A Schur complement for the quantum dimer model on an open ladder of five rungs

The bonds ⟨ij⟩ are 1–2, 1–3, 2–4, 3–4, 3–5, 4–6, 5–6, 5–7, 6–8, 7–8, 7–9, 8–10, 9–10. The states are the coverings of all sites by disjoint bonds. Each way of re-pairing two dimers has amplitude −t, and adds v to the energy of the covering that allows it. Enclose the lowest eigenvalue E₀ for
  (a) t = 1; v = −1
  (b) t = 1; v = −3
  (c) t = 1; v = −2

Bounds, including intermediate ones, are rounded outwards (lower ones down, upper ones up). Percentages come from the rounded numbers as printed.

(a) No off-diagonal element is positive, so by Perron–Frobenius some ground state is nonnegative and has every symmetry. Up to the site permutations (1 9)(2 10)(3 7)(4 8) and (1 10)(2 9)(3 8)(4 7)(5 6), the amplitudes (with their weights) are ψ₁ on [1–2 3–4 5–6 7–8 9–10] (1), ψ₂ on [1–2 3–4 5–6 7–9 8–10] (2), ψ₃ on [1–2 3–4 5–7 6–8 9–10] (2), ψ₄ on [1–2 3–5 4–6 7–9 8–10] (2), ψ₅ on [1–3 2–4 5–6 7–9 8–10] (1). The weight w counts the configurations that share an amplitude. H is symmetric for the squared norm Σ wψ², and ⟨H⟩ = Σ wψ(Hψ)/Σ wψ². On the amplitudes, H acts as
  (Hψ)₁ = −4ψ₁ − 2ψ₂ − 2ψ₃
  (Hψ)₂ = −ψ₁ − 3ψ₂ − ψ₄ − ψ₅
  (Hψ)₃ = −ψ₁ − 2ψ₃ − ψ₄
  (Hψ)₄ = −ψ₂ − ψ₃ − 2ψ₄
  (Hψ)₅ = −2ψ₂ − 2ψ₅

Single out ψ₁, which has the lowest diagonal entry. Call its index a, and write Hₐₖ for the coefficient of ψₖ in (Hψ)ₐ. The block Q of the other amplitudes has no positive off-diagonal element. So for any positive vector u, it exceeds the diagonal matrix of the ratios dₖ = (Qu)ₖ/uₖ by a sum of squares. Eliminating those amplitudes then proves H ≥ E, if E is below every dₖ and Σₖ HₐₖHₖₐ/(dₖ − E) ≤ Hₐₐ − E. With u = (1, …, 1) the ratios are −5, −3, −4, −4, and E = −6.24 passes:
  2/(−5 + 6.24) + 2/(−3 + 6.24) ≤ 2.2302 ≤ −4 + 6.24 = 2.24.

With u = (7, 4, 3, 4) the ratios are −4, −11/4, −17/3, −11/2, and E = −5.79 passes:
  2/(−4 + 5.79) + 2/(−11/4 + 5.79) ≤ 1.7753 ≤ −4 + 5.79 = 1.79.

For an upper bound, ψ = (18, 10, 6, 4, 5) has Hψ = (−104, −57, −34, −24, −30) and ⟨H⟩ = (−1872 − 1140 − 408 − 192 − 150)/(324 + 200 + 72 + 32 + 25) = −3762/653 ≤ −5.7611. Second-order perturbation theory, Hₐₐ − Σₖ HₐₖHₖₐ/(Hₖₖ − Hₐₐ), gives −4 − 2 − 1 = −7, provably too low.

Hence −5.79 ≤ E₀ ≤ −5.7611, a gap of 1.6% of the trial energy's depth below the best unsymmetrized configuration (at −4). Numerically (uncertified) E₀ ≈ −5.7625, so the lower bound has 95% of the slack.

(b) Now
  (Hψ)₁ = −12ψ₁ − 2ψ₂ − 2ψ₃
  (Hψ)₂ = −ψ₁ − 9ψ₂ − ψ₄ − ψ₅
  (Hψ)₃ = −ψ₁ − 6ψ₃ − ψ₄
  (Hψ)₄ = −ψ₂ − ψ₃ − 6ψ₄
  (Hψ)₅ = −2ψ₂ − 6ψ₅

Single out ψ₁. With u = (1, …, 1) the ratios are −11, −7, −8, −8, and E = −13.23 passes:
  2/(−11 + 13.23) + 2/(−7 + 13.23) ≤ 1.2179 ≤ −12 + 13.23 = 1.23.

With u = (2, 1, 1, 1) the ratios are −10, −7, −9, −10, and E = −13 passes:
  2/(−10 + 13) + 2/(−7 + 13) ≤ 1.0000 ≤ −12 + 13 = 1.

For an upper bound, ψ = (13, 4, 2, 1, 1) has Hψ = (−168, −51, −26, −12, −14) and ⟨H⟩ = (−2184 − 408 − 104 − 24 − 14)/(169 + 32 + 8 + 2 + 1) = −1367/106 ≤ −12.8962. Second-order perturbation theory gives −12 − 2/3 − 1/3 = −13, within the bounds.

Hence −13 ≤ E₀ ≤ −12.8962, a gap of 12% of the trial energy's depth below the best unsymmetrized configuration (at −12). Numerically E₀ ≈ −12.8990, so the lower bound has 97% of the slack.

(c) Now
  (Hψ)₁ = −8ψ₁ − 2ψ₂ − 2ψ₃
  (Hψ)₂ = −ψ₁ − 6ψ₂ − ψ₄ − ψ₅
  (Hψ)₃ = −ψ₁ − 4ψ₃ − ψ₄
  (Hψ)₄ = −ψ₂ − ψ₃ − 4ψ₄
  (Hψ)₅ = −2ψ₂ − 4ψ₅

Single out ψ₁. With u = (1, …, 1) the ratios are −8, −5, −6, −6, and E = −9.65 passes:
  2/(−8 + 9.65) + 2/(−5 + 9.65) ≤ 1.6423 ≤ −8 + 9.65 = 1.65.

With u = (5, 3, 2, 2) the ratios are −34/5, −14/3, −8, −9, and E = −9.26 passes:
  2/(−34/5 + 9.26) + 2/(−14/3 + 9.26) ≤ 1.2485 ≤ −8 + 9.26 = 1.26.

For an upper bound, ψ = (18, 7, 4, 2, 3) has Hψ = (−166, −65, −36, −19, −26) and ⟨H⟩ = (−2988 − 910 − 288 − 76 − 78)/(324 + 98 + 32 + 8 + 9) = −4340/471 ≤ −9.2144. Second-order perturbation theory gives −8 − 1 − 1/2 = −9.5, provably too low.

Hence −9.26 ≤ E₀ ≤ −9.2144, a gap of 3.8% of the trial energy's depth below the best unsymmetrized configuration (at −8). Numerically E₀ ≈ −9.2164, so the lower bound has 96% of the slack.